Contact forces on a line: energy bounds for AAABC with masses 1 : 2 : 2

Particles on a continuous line, at zero total momentum, have H = Σpᵢ²/2mᵢ − Σgᵢⱼ δ(xᵢ − xⱼ), with ħ = 1, masses m_A = 1, m_B = 2 and m_C = 2, and couplings g_AA = 1, g_AB = 3, g_AC = 2 and g_BC = 1. Like particles are bosons. Bound the bottom E of the spectrum of AAABC, and test its stability.

Bounds given as decimals are rounded outwards (lower ones down, upper ones up), and decimal values of ε down. Percentages come from the printed numbers.

Pairs. If the kinetic energy is shared out as Σaᵢⱼpᵢⱼ², with pᵢⱼ conjugate to xᵢ − xⱼ, each attractive pair contributes at least −g²/4a. With μ the reduced mass, the naive a = 1/(8μ) drops the pairs' overall motion, and Hall and Post's a = (mᵢ + mⱼ)/(2μΣm) does not. Their optimized version also mixes spectators' momenta into each pᵢⱼ (particles are numbered alphabetically). Percentages are gaps to the best upper bound, relative to its size.
The attractive pairs AA, AB, AC and BC get a = (1/4, 3/16, 3/16, 1/8) and E ≥ 3 × (−1) + 3 × (−12) + 3 × (−16/3) − 2 = −57 (131%), or a = (2/7, 9/28, 9/28, 2/7) and E ≥ 3 × (−7/8) + 3 × (−7) + 3 × (−28/9) − 7/8 = −203/6 (37%). With p₁₂ = (p₁ − p₂)/2, p₁₄ = (p₁ − p₄)/2 − (3/14)(p₂ + p₃) − (1/7)p₅, p₁₅ = (p₁ − p₅)/2 − (1/8)(p₂ + p₃) − (1/16)p₄ and p₄₅ = (p₄ − p₅)/2 + (1/12)(p₁ + p₂ + p₃), the shares can be a = (0.1907, 0.4513, 0.3242, 0.1410), rounded down, and E ≥ −29.92 (21%).

Orderings. Cut space into the orderings of the particles, and split each contact's g into shares y and y′ for the two orderings that meet there. In one ordering, give the particles numbers u that step up by y from left to right. Completing the squares |∂ᵢΨ + 2mᵢuᵢΨ|², with Σmu shifted to 0, absorbs those shares and leaves the energy ε = −2[Σmu² − (Σmu)²/Σm], so E ≥ min ε. One choice is y = g/2. Another is Barta's, 2mᵢuᵢ = −∂ᵢ ln ψ for ψ = exp(−Σκᵢⱼ|xᵢ − xⱼ|) with κ = μg, and then ε is ψ's local energy. Mirror images are counted together.
Here κ = 1/2 (AA), 2 (AB), 4/3 (AC) and 1 (BC).
ordering | ε for y = g/2 | 2mu from ψ | its ε
AAABC | −132/7 | −13/3, −10/3, −7/3, 5, 5 | −181/6
AAACB | −12 | −13/3, −10/3, −7/3, 3, 7 | −193/6
AABAC | −276/7 | −13/3, −10/3, 1, 5/3, 5 | −137/6
AABCA | −124/7 | −13/3, −10/3, 1, 7/3, 13/3 | −467/18
AACAB | −30 | −13/3, −10/3, 1/3, 1/3, 7 | −491/18
AACBA | −108/7 | −13/3, −10/3, 1/3, 3, 13/3 | −479/18
ABAAC | −243/7 | −13/3, −3, 2/3, 5/3, 5 | −39/2
ABACA | −265/7 | −13/3, −3, 2/3, 7/3, 13/3 | −407/18
ACAAB | −199/7 | −13/3, −7/3, −2/3, 1/3, 7 | −419/18
BAAAC | −180/7 | −7, −1/3, 2/3, 5/3, 5 | −121/6
Halving is limited by AABAC, where u = (0, 1/2, 2, 7/2, 9/2) and E ≥ −2[61 − 17²/7] = −276/7 (60%). Barta's choice is limited by AAACB, and gives E ≥ −193/6 (30%).

Best shares. Maximizing min ε, with y + y′ ≥ g at each contact, is a convex problem, whose solution is rounded here. The last column compares its multipliers with the orderings' probabilities in the best one-term trial state, each rounded so that they add up to 1.
ordering | y | ε | probability
AAABC | 0.5, 0.5, 2.039, 0.182 | −24.79 | 0.090 / 0.082
AAACB | 0.5, 0.5, 1.65, 0.818 | −24.80 | 0.073 / 0.064
AABAC | 0.5, 1.661, 0.961, 0.46 | −24.79 | 0.106 / 0.110
AABCA | 0.5, 1.815, 0.39, 1.54 | −24.79 | 0.142 / 0.139
AACAB | 0.5, 1.443, 0.35, 1.445 | −24.77 | 0.086 / 0.079
AACBA | 0.5, 1.6, 0.61, 1.555 | −24.78 | 0.133 / 0.129
ABAAC | 1.326, 1.339, 0.5, 0.604 | −24.77 | 0.096 / 0.109
ABACA | 1.433, 1.185, 0.4, 1.396 | −24.79 | 0.133 / 0.137
ACAAB | 1.283, 0.557, 0.5, 1.567 | −24.80 | 0.083 / 0.084
BAAAC | 1.674, 0.5, 0.5, 0.717 | −24.79 | 0.058 / 0.067
So E ≥ −24.80, and with six decimals in y, E ≥ −24.781 (0.37%, 0.1 s).

Upper bounds. The state exp(−Σ c × gap between neighbours) is continuous if each rate c depends only on the two groups that the gap separates, and an ordering then has weight Π1/c, as does its mirror image.
Barta's ψ has c = 13/3 (A|AABC), 7 (B|AAAC), 5 (C|AAAB), 23/3 (AA|ABC), 22/3 (AB|AAC), 20/3 (AC|AAB) and 10 (BC|AAA), and the weighted mean of its ε gives E ≤ −24.52. Rates (4.3, 7, 5.4, 7.5, 7.6, 7.1, 9.5) give −24.646, and a sum of six such terms gives −24.690 (3.7 s).

Result. The same method bounds the fragments, whose energies are the break-up thresholds. For the whole cluster, −24.781 ≤ E ≤ −24.690. The thresholds obey E(AABC) ≥ −14.276, E(AAAB) ≥ −13.428, E(AAB) + E(AC) ≥ −8.730 and E(AAAC) ≥ −7.115, and the rest are no lower than the last, so AAABC is stable by at least 10.